A parabolic quantum dot with Dresselhaus coupling in a magnetic field

An electron in the continuum plane has H = ½π² + ½r² + 0.75(σ_xπ_x − σ_yπ_y) − 0.25σ_z, with π = p + 0.75(−y, x) for a field B = 1.5, Pauli matrices σ and ħ = m = e = 1. Enclose E, the second level with J = L_z − σ_z/2 = −5/2.

Bounds, including intermediate ones, are rounded outwards (lower ones down, upper ones up). Relative gaps and percentages come from the printed numbers.

The Fock–Darwin frequencies are Ω = √(1 + 0.5625) = 1.25 and Ω ± B/2 = 2 and 0.5. With n₊ and n₋ circular quanta, L_z = n₊ − n₋ and the energy is 1.25 + 2n₊ + ½n₋ − 0.25σ_z. The coupling raises n₊ while turning ↓ to ↑, with the squared element (0.75·2)²(n₊ + 1)/1.25 = 1.8(n₊ + 1), and raises n₋ while turning ↑ to ↓, with 0.1125(n₋ + 1). The sector is a chain with energies aᵢ and bonds bᵢ from i to i + 1:
i | n₊, n₋, spin | aᵢ | bᵢ²
0 | 0, 2, ↑ | 2 | 0.3375
1 | 0, 3, ↓ | 3 | 1.8
2 | 1, 3, ↑ | 4.5 | 0.45
3 | 1, 4, ↓ | 5.5 | 3.6
4 | 2, 4, ↑ | 7 | 0.5625
5 | 2, 5, ↓ | 8 | 5.4
6 | 3, 5, ↑ | 9.5 | 0.675
7 | 3, 6, ↓ | 10.5 | 7.2
8 | 4, 6, ↑ | 12 | 0.7875
9 | 4, 7, ↓ | 13 | 9

Cutting the chain gives upper bounds. For lower bounds, Cauchy–Schwarz trades each bond b of the tail for shifts −w and −b²/w of its two sites. If the tail then stays above ε, there are at most as many levels below ε as negative pivots dᵢ = aᵢ − ε − bᵢ²/dᵢ₊₁.

Keep 4 sites, with w alternating between 0.84 and 0.13 from b₃ on. Site 4 becomes 7 − 0.13 − 3.6/0.84 ≥ 2.584, and site 5 becomes 8 − 0.84 − 0.5625/0.13 ≥ 2.833. Every two sites these rise by 0.36 and 1.6. At ε = 2.559:
  d₃ = 2.941 − 0.84 ≈ 2.101
  d₂ = 1.941 − 0.45/2.101 ≈ 1.7268
  d₁ = 0.441 − 1.8/1.7268 ≈ −0.6014
  d₀ = −0.559 + 0.3375/0.6014 ≈ 0.0022
With one negative pivot, E ≥ 2.559. The plain cut at ε = 2.574 has
  d₃ = 2.926
  d₂ = 1.926 − 0.45/2.926 ≈ 1.7722
  d₁ = 0.426 − 1.8/1.7722 ≈ −0.5897
  d₀ = −0.574 + 0.3375/0.5897 ≈ −0.0017
With two negative pivots, E ≤ 2.574.

Keep 8 sites, with w alternating between 0.77 and 0.082 from b₇ on. Site 8 becomes 12 − 0.082 − 7.2/0.77 ≥ 2.56735064, and site 9 becomes 13 − 0.77 − 0.7875/0.082 ≥ 2.62634146. Every two sites these rise by 0.16 and 1.1. At ε = 2.56001120:
  d₇ = 7.9399888 − 0.77 ≈ 7.16999
  d₆ = 6.9399888 − 0.675/7.16999 ≈ 6.8458464
  d₅ = 5.4399888 − 5.4/6.8458464 ≈ 4.6511893
  d₄ = 4.4399888 − 0.5625/4.6511893 ≈ 4.31905199
  d₃ = 2.9399888 − 3.6/4.31905199 ≈ 2.106472554
  d₂ = 1.9399888 − 0.45/2.106472554 ≈ 1.726361521
  d₁ = 0.4399888 − 1.8/1.726361521 ≈ −0.602666506
  d₀ = −0.5600112 + 0.3375/0.602666506 ≈ 0.000000011
With one negative pivot, E ≥ 2.56001120. The plain cut at ε = 2.56001133 has
  d₇ = 7.93998867
  d₆ = 6.93998867 − 0.675/7.94 ≈ 6.855
  d₅ = 5.43998867 − 5.4/6.855 ≈ 4.65224
  d₄ = 4.43998867 − 0.5625/4.65224 ≈ 4.3190792
  d₃ = 2.93998867 − 3.6/4.3190792 ≈ 2.1064777
  d₂ = 1.93998867 − 0.45/2.1064777 ≈ 1.72636191
  d₁ = 0.43998867 − 1.8/1.72636191 ≈ −0.602666401
  d₀ = −0.56001133 + 0.3375/0.602666401 ≈ −0.000000021
With two negative pivots, E ≤ 2.56001133.

In exact arithmetic, with gaps relative to the oscillator energy 1.25:
sites | first w | lower | upper | relative gap | seconds
2 | 1.1 | 2.53 | 3.27 | 0.59 | 0.04
3 | 0.22 | 2.558 | 2.607 | 0.039 | 0.04
4 | 0.84 | 2.559 | 2.574 | 0.012 | 0.04
5 | 0.13 | 2.55997 | 2.56052 | 4.4e-4 | 0.04
6 | 0.79 | 2.560011 | 2.560087 | 6.1e-5 | 0.05
8 | 0.77 | 2.56001120 | 2.56001133 | 1.0e-7 | 0.05
10 | 0.76 | 2.56001120449 | 2.56001120459 | 8.0e-11 | 0.04

The eigenstate's weights on sites 0 to 7 are about 0.3908, 0.3632, 0.2193, 0.0222, 0.0043, 1.1e-4, 1.3e-5 and 1.7e-7 (uncertified). They give ⟨σ_z⟩ ≈ 0.229. Second-order perturbation theory from site 1 gives 3 + 0.3375/1 − 1.8/1.5 ≈ 2.138, which is below the best lower bound by 34% of 1.25.

The lowest level at six values of J:
J | without the coupling | lower | upper
3/2 | 3.5 | 2.19688 | 2.19689
1/2 | 1.5 | 0.70150 | 0.70151
−1/2 | 1 | 0.78768 | 0.78769
−3/2 | 1.5 | 1.16607 | 1.16608
−5/2 | 2 | 1.57011 | 1.57012
−7/2 | 2.5 | 1.98804 | 1.98805
Of these, J = 1/2 is the lowest. Any other J has n₊ ≥ 2 or n₋ ≥ 4, so its quanta carry at least 2. Completing squares with a share 0.65 of that energy absorbs the coupling, and leaves at least 1.25 + 0.35·2 + min(0.25 − 0.9/0.65, −0.25 − 0.225/0.65) ≥ 0.815, so J = 1/2 is the ground state.